The first electron miniband of a CdTe/CdMgTe superlattice with eight layers in 22.5 nm

At zero in-plane momentum, an electron's envelope u(z) has H = −(d/dz) p (d/dz) + V, with p = (38.1/m) meV nm² for a relative mass m. These model layers repeat without end:

layer | material | d (nm) | V (meV) | m
1 | Cd0.7Mg0.3Te | 2 | 360 | 0.12
2 | CdTe | 4 | 0 | 0.1
3 | Cd0.7Mg0.3Te | 1.5 | 360 | 0.12
4 | CdTe | 4 | 0 | 0.1
5 | Cd0.9Mg0.1Te | 2 | 120 | 0.11
6 | Cd0.7Mg0.3Te | 2.5 | 360 | 0.12
7 | CdTe | 4 | 0 | 0.1
8 | Cd0.9Mg0.1Te | 2.5 | 120 | 0.11

Enclose miniband 1 for all Bloch vectors, in meV.

All bounds are rounded outwards (lower ones down, upper ones up). Widths, gaps and percentages come from the printed bounds.

A free (Neumann) cut lets u jump, so it can only lower the levels. A hard (Dirichlet) one forces u = 0, and can only raise them. Neither leaves any dependence on the Bloch vector. Cutting all eight interfaces leaves boxes with levels V + p(jπ/d)², from j = 0 if free and j = 1 if hard. Here p ≈ 317.50, 381.00, 317.50, 381.00, 346.364, 317.50, 381.00, 346.364 and pπ²/d² ≈ 783.40, 235.02, 1392.7, 235.02, 854.62, 501.38, 235.02, 546.96. Rounded outwards, the free levels start 0, 0 and the hard ones 236, 236.

Cutting through the middles of layers 1, 3 and 6 leaves three wells.

between layers | lowest free levels ≥ | lowest hard levels ≤
1 and 3 | 73.7 | 118.6
3 and 6 | 65.2, 228.2 | 86.1
6 and 1 | 69.9 | 79.0, 270.7

Sorted, these put miniband 1 in [65.2, 79.0] and miniband 2 above 69.9, which doesn't separate them.

Each level is certified by a count. A layer's solution with end values u and w gives ⟨H − E⟩ = a(u² + w²) − 2buw, where q = √(|E − V|/p), a = pq cot qd and b = pq/sin qd (hyperbolic if E < V). Adding these forms gives an exact Schur complement, a cyclic matrix in which neighbouring interfaces couple by −b (the last by +b if u is antiperiodic). So the levels below E number Σ ⌊qd/π⌋, over layers with E > V, plus that matrix's negative pivots (Wittrick–Williams).

By Floquet theory the bottom of miniband 1 is the first periodic level. At E = 69, with p and q unrounded in the later columns:

layer | E − V | q | qd | a | b
1 | −291 | 0.9574 | 1.915 | 317.46 | 91.59
2 | 69 | 0.4256 | 1.702 | −21.44 | 163.55
3 | −291 | 0.9574 | 1.436 | 340.42 | 153.28
4 | 69 | 0.4256 | 1.702 | −21.44 | 163.55
5 | −51 | 0.3837 | 0.767 | 205.92 | 157.28
6 | −291 | 0.9574 | 2.393 | 309.07 | 55.98
7 | 69 | 0.4256 | 1.702 | −21.44 | 163.55
8 | −51 | 0.3837 | 0.959 | 178.65 | 119.37

From the interface before layer 1, the diagonal is 496.11, 296.02, 318.98, 318.98, 184.48, 514.99, 287.63, 157.21 and the corner entry −119.37. These rounded entries have pivots 496, 279, 223, 214, 59.3, 97.9, 256, 3.3, of the same signs as the exact ones, so the count is 0 + 0 = 0 and the bottom is above 69.

The top of miniband 1 is the first antiperiodic level. At E = 70.2:

layer | E − V | q | qd | a | b
1 | −289.8 | 0.9554 | 1.911 | 316.914 | 91.776
2 | 70.2 | 0.4292 | 1.717 | −24.080 | 165.306
3 | −289.8 | 0.9554 | 1.433 | 339.948 | 153.471
4 | 70.2 | 0.4292 | 1.717 | −24.080 | 165.306
5 | −49.8 | 0.3792 | 0.758 | 205.175 | 157.632
6 | −289.8 | 0.9554 | 2.388 | 308.487 | 56.148
7 | 70.2 | 0.4292 | 1.717 | −24.080 | 165.306
8 | −49.8 | 0.3792 | 0.948 | 177.755 | 119.782

From the interface before layer 1, the diagonal is 494.669, 292.834, 315.868, 315.868, 181.095, 513.662, 284.407, 153.675 and the corner entry 119.782. These rounded entries have pivots 495, 276, 217, 207, 49.2, 8.9, −69.8, 57.8, of the same signs as the exact ones, so the count is 0 + 1 = 1 and the top is below 70.2.

Bisecting on the same count gives the levels for each choice of cut:

cut at | bottom ≥ | top ≤ | excess over the last row's width | time
every interface | 0 | 236 | 2.2×10⁴% | –
every barrier | 65.2 | 79.0 | 1202% | 0.2 s
middle of layer 1 only | 68.46 | 70.64 | 106% | 0.1 s on average
middle of layer 2 only | 66.69 | 72.83 | 479% | –
middle of layer 3 only | 65.61 | 73.74 | 667% | –
middle of layer 4 only | 62.4 | 73.9 | 985% | –
middle of layer 5 only | 53.3 | 73.9 | 1843% | –
middle of layer 6 only | 69.07 | 70.65 | 49% | –
middle of layer 7 only | 60.61 | 70.20 | 805% | –
middle of layer 8 only | 58.1 | 70.2 | 1042% | –
no cut | 69.09 | 70.15 | – | 80 ms

The free cut in layer 3 loses about 3.5 at the bottom. Adding γu² just after it and subtracting γu² just before it changes nothing in the uncut crystal, but makes the bound 67.76 at γ = 39, 69.09 at γ = 77 and 55.95 at γ = 150 meV nm. These γ are chosen from the uncut crystal's edge state, as about half, once and twice its p(du/dz)/u ≈ 77.2 there.

With no cut, the bottom is also at most 69.10 and the top at least 70.14, so the width lies in [1.04, 1.06]. Miniband 2 starts in [73.88, 73.89], so the gap above lies in [3.73, 3.75].